Twelve spin-½ electrons on Haldane's sphere at 2l = 8 with Coulomb repulsion, total spin 0

N = 12 spin-½ electrons share the 9 orbitals of one Landau level on a sphere, a finite shell with l = 4. That is the value 2l = (3/4) N − 1 of the singlet ν = 4/3 state. With n_m the number of pairs of angular momentum 2l − m (spin triplets for odd m, singlets otherwise), and Haldane's pseudopotentials V_m as coefficients,
H = 0.9872 n₀ + 0.5085 n₁ + 0.3937 n₂ + 0.3394 n₃ + 0.308 n₄ + 0.2883 n₅ + 0.2757 n₆ + 0.2682 n₇ + 0.2647 n₈.
These are the rounded values for 1/r (in units of e²/εℓ) in the n = 0 Landau level, with r the chord in magnetic lengths ℓ and radius √4. There is no neutralizing background. Bound the lowest energy E with total spin S = 0.

Bounds are rounded outwards (lower ones down, upper ones up), and the certificate's constant down. Gaps come from the printed numbers, and the shares of the excess are rounded to sum to 100%.

The 9 numbers n_m ≥ 0 sum to 66, of which S(S + 1)/2 + 3N(N − 2)/8 = 45 are triplets. Spread evenly over the pair states they give 30.010, the mean energy of all 2,520 states with S = S_z = 0. The best S = 0 vector in 500 occupation states (80 ms) gives E ≤ 28.510. Gaps to the upper bound are given as shares of the 1.500 gained below that mean.

Minimizing ⟨H⟩ over mean n_m, under conditions that every state obeys, bounds E from below. The rank-k density multipole has the square G_k = 12 + 2 Σ R_k(m) n_m ≥ 0, where the 6j symbol in R_k(m) = 9(−1)^m{4 4 8−m; 4 4 k} makes it a polynomial in x = (8 − m)(9 − m)/40 − 1: R₁ = x, R₂ = (120 x² + 3 x − 40)/77. The spin density gives G′_k = 36 + 2 (Σ_triplet − 3 Σ_singlet) R_k n_m ≥ 0. The six holes form h_m = n_m − (1/3) w_m ≥ 0 pairs in a channel of w_m states, so n₀ ≥ 17/3, n₁ ≥ 15, n₂ ≥ 13/3 and so on.
With G₁ alone, the minimum 24.633 has n₁ = 84/13, n₂ = 21 and n₃ = 501/13, where R₁ ≈ 0.400, 0.050, −0.250 and G₁ = 0.
With G₁ and G₂ alone, the minimum 26.370 has n₁ = 70/3, n₂ = 21, n₃ = 6 and n₇ = 47/3, where R₂ ≈ −0.255, −0.514, −0.432, 0.850 and G₁ = G₂ = 0.
With G₁, …, G₃ alone, the minimum 27.117 has n₀ ≈ 0.839, n₁ = 360/11, n₄ ≈ 17.04, n₅ = 135/11 and n₆ = 240/77, where R₃ ≈ 0.255, −0.509, 0.474, 0.248, −0.217 and G₁ = G₂ = G₃ = 0.
With G₁, …, G₄ alone, the minimum 27.798 has n₀ ≈ 3.28, n₁ ≈ 25.80, n₃ ≈ 12.16, n₄ ≈ 17.02, n₇ = 500/71 and n₈ = 50/71, where R₄ ≈ 0.098, −0.392, 0.290, −0.233, 0.500, 1.000 and G₁ = G₂ = G₃ = G₄ = 0.
Each row gives the bound, and the multipole that its minimum violates most (relative to its constant term), both from unrounded n_m.
conditions | E ≥ | gap | worst multipole | time
G_k, k ≤ 1 | 24.633 | 258% | G₂ = −46 | <1 ms
G_k, k ≤ 2 | 26.370 | 143% | G₃ = −36 | <1 ms
G_k, k ≤ 3 | 27.117 | 93% | G₄ = −34 | 1 ms
G_k, k ≤ 4 | 27.798 | 47% | G₅ = −19 | 1 ms
G_k, k ≤ 5 | 27.887 | 42% | G₆ = −18 | 1 ms
G_k, k ≤ 6 | 27.912 | 40% | G′₂ = −20 | 2 ms
all G_k, G′_k | 27.913 | 40% | all ≥ 0 | 3 ms
+ holes | 28.421 | 5.9% | all ≥ 0 | 6 ms
Onsager's choice, subtracting the potential's own multipole expansion, gives 27.909 (gap 40%).

A rounded certificate for the full linear program subtracts
0.1197 G₁ + 0.0375 G₂ + 0.001 G′₅ + 0.3348 h₀ + 0.0142 h₄ + 0.0066 h₅ + 0.0158 h₆ + 0.0094 (triplets − 45)
from H, leaving the constant 0.51293 and pair energies ≥ 0.42278. So E ≥ 66·0.42278 + 0.51293 ≥ 28.416. The best trial state's excess of 0.094 over that sits, by unrounded values, in G₂ (42%), h₄ (20%), h₅ (18%), G′₅ (8%) and h₆ (5%), with the other 7% in smaller terms. The unrounded certificate, which isn't printed, proves the stronger 28.421.

For cubic O, O†O + OO† has no three-body part, so it constrains the n_m too. Its positivity for O = a†a†a† (T1: 18 blocks up to 3×3, 40 ms) leaves the bound as it is. Adding O = a†a†a (T2: 24 blocks up to 9×9, 80 ms) gives 28.483 (gap 1.8%). In all, 28.483 ≤ E ≤ 28.510, with the lower bound from the run with T2, whose own certificate isn't printed.

The mean n_m at each optimum, and the structure factor from all the unrounded n_m (uncertified):
m | x | spread evenly | linear program | + T1, T2 | best trial
0 | 0.80 | 7.93 | 5.67 | 5.67 | 5.67
1 | 0.40 | 18.75 | 16.56 | 17.59 | 17.96
2 | 0.05 | 6.07 | 10.11 | 8.97 | 8.63
3 | −0.25 | 13.75 | 15.82 | 14.14 | 13.44
4 | −0.50 | 4.20 | 3.00 | 4.07 | 4.31
5 | −0.70 | 8.75 | 7.00 | 8.71 | 9.51
6 | −0.85 | 2.33 | 1.67 | 1.88 | 1.99
7 | −0.95 | 3.75 | 5.62 | 4.56 | 4.09
8 | −1.00 | 0.47 | 0.56 | 0.42 | 0.40
G_k/12 for k = 1, …, 8, linear program: 0, 0, 0.13, 1.23, 0.47, 0.37, 0.54, 0.17.
+ T1, T2: 0.00, 0.06, 0.28, 0.72, 0.57, 0.51, 0.46, 0.26.
Best trial: 0.00, 0.09, 0.32, 0.53, 0.63, 0.57, 0.41, 0.30.

The same conditions, spin by spin:
S | E ≥ | E ≤
0 | 28.483 | 28.510
1 | 28.488 | 28.554
2 | 28.502 | 28.595
3 | 28.546 | 28.623
The ground state must have S = 0, 1 or 2. A Zeeman term −B S_z forces S = 3 when B > 0.121, and can't when 0 ≤ B < 0.012.